The one-dimensional soft-Coulomb model of H₄²⁺

Two electrons on a continuous line repel by w(r) = 1/√(r² + 2.25), in atomic units. Fixed nuclei of charges 1, 1, 1 and 1 at x = −3.5, −0.5, 1.5 and 3.5 attract each with v(x) = −1/√((x + 3.5)² + 2.25) − 1/√((x + 0.5)² + 2.25) − 1/√((x − 1.5)² + 2.25) − 1/√((x − 3.5)² + 2.25). E is the lowest singlet, and E′ the lowest triplet. Nuclear repulsion is not included.

Bounds, including those on v, orbital energies and Onsager's cost, are rounded outwards (lower ones down, upper ones up). Gaps and the percentage recovered come from the printed numbers.

Cutting the line at ±11 with Neumann conditions can only lower E, and v ≥ −0.390 outside. With one or two electrons out there, their repulsion dropped and the rest bounded as below, the energy is at least −1.531 − 0.390 = −1.921 or −2 × 0.390 = −0.780. So a lower bound for |x| < 11 holds on the whole line, up to −1.921.

At the nuclei, v(−3.5) = −2/3 − 1/√11.25 − 1/√27.25 − 1/√51.25 = −1.296, v(−0.5) = −1/√11.25 − 2/3 − 1/√6.25 − 1/√18.25 = −1.599, v(1.5) = −1/√27.25 − 1/√6.25 − 2/3 − 1/√6.25 = −1.658 and v(3.5) = −1/√51.25 − 1/√18.25 − 1/√6.25 − 2/3 = −1.440. Inside the cuts, orbitals 1 to 4 have energies of at least −1.531, −1.287, −1.077, −0.859. Dropping w gives E ≥ −2 × 1.531 = −3.062.

Onsager: w is positive definite, so the two electrons with countercharges 0.3, 0.7, 0.7 and 0.4 at −3.5, −0.5, 1.5 and 3.5 have energy ≥ 0, self-terms included. In place of their repulsion, v becomes −0.7/√((x + 3.5)² + 2.25) − 0.3/√((x + 0.5)² + 2.25) − 0.3/√((x − 1.5)² + 2.25) − 0.6/√((x − 3.5)² + 2.25), at a cost of ½(2 + 0.3² + 0.7² + 0.7² + 0.4²)w(0) + 0.77w(2) + 0.21w(3) + 0.28w(4) + 0.21w(5) + 0.12w(7) ≤ 1.570. The new levels inside the cuts give E ≥ −2 × 0.645 − 1.570 = −2.860, recovering 46% of w's effect (about 0.436).

A preliminary trial state gives E ≤ −2.62. Bazley's inequality w ≥ P[P(w + c)⁻¹P]⁻¹P − c holds for any projection P and shift c > 0. If P keeps the orbital products with energy under the cutoff −2.62 + c, all others stay at or above −2.62, and a finite matrix gives the bound. For the orbitals (1,1) alone, ⟨w⟩ ≈ 0.480 would become 1/1.5466 − 0.2 ≈ 0.447 at c = 0.2. The cutoff −2.42 keeps (1,1), (1,2), (1,3) and (2,2), where 1/(w + 0.2) ≈ [[1.547, −0.044, −0.231, −0.234], [−0.044, 1.598, 0.169, 0.065], [−0.231, 0.169, 1.985, 0.334], [−0.234, 0.065, 0.334, 1.927]]. From unrounded entries and orbital energies, H becomes [[−2.593, 0.009, 0.065, 0.070], [0.009, −2.385, −0.051, −0.012], [0.065, −0.051, −2.277, −0.082], [0.070, −0.012, −0.082, −2.231]], which gives −2.627. The final trial state's main configurations in the first eight orbitals have these uncertified weights.
orbitals | energy | in that matrix's lowest state | in the final trial state
(1,1) | −2 × 1.531 = −3.062 | 0.8860 | 0.8762
(1,3) | −1.531 − 1.077 = −2.608 | 0.0576 | 0.0611
(2,2) | −2 × 1.287 = −2.574 | 0.0474 | 0.0504
(1,2) | −1.531 − 1.287 = −2.818 | 0.0090 | 0.0095
(1,4) | −1.531 − 0.859 = −2.390 | left out | 0.0012
(2,3) | −1.287 − 1.077 = −2.364 | left out | 0.0005
(2,4) | −1.287 − 0.859 = −2.146 | left out | 0.0004
all others | – | under 0.0005 | 0.0007

Rayleigh–Ritz with walls at ±11 gives upper bounds, and gaps are relative to w's effect, 0.436.
c | cutoff | Neumann states | lower | upper | gap | time
0.2 | −2.42 | 4 | −2.6269 | −2.6239 | 0.69% | 50 ms
0.7 | −1.92 | 13 | −2.62600 | −2.62553 | 0.11% | 50 ms
1.5 | −1.12 | 37 | −2.625867 | −2.625777 | 0.021% | 60 ms
3 | 0.38 | 101 | −2.6258461 | −2.6258362 | 0.0023% | 70 ms
Neumann cuts at ±5 give −2.649 inside and −2.561 outside, and walls there give −2.606. Neumann cuts at ±7 give −2.627 inside and −2.195 outside, and walls there give −2.625. Altogether −2.6258461 ≤ E ≤ −2.6258362.

The same method encloses the other state.
state | bound without w (inside the cuts) | main orbitals and weight | lower | upper | minus E
lowest triplet | −2.818 | (1,2), 95% | −2.5339072 | −2.5338980 | [0.0919290, 0.0919481]

Moving the four nuclei gives:
spacings | nuclear repulsion | that plus E | E′ − E
2, 1, 1 | 2w(1) + 2w(2) + w(3) + w(4) = 2.4416 | [−0.75707, −0.75705] | [0.25478, 0.25480]
2.5, 1.5, 1.5 | 1.9934 | [−0.89592, −0.89591] | [0.15614, 0.15616]
3, 2, 2 | 1.66347601 | [−0.9623701, −0.9623601] | [0.0919290, 0.0919481]
3.5, 2.5, 2.5 | 1.4177 | [−0.99035, −0.99034] | [0.05266, 0.05269]
4.5, 3.5, 3.5 | 1.0848 | [−0.99517, −0.99516] | [0.01685, 0.01687]
The total falls at each step outwards.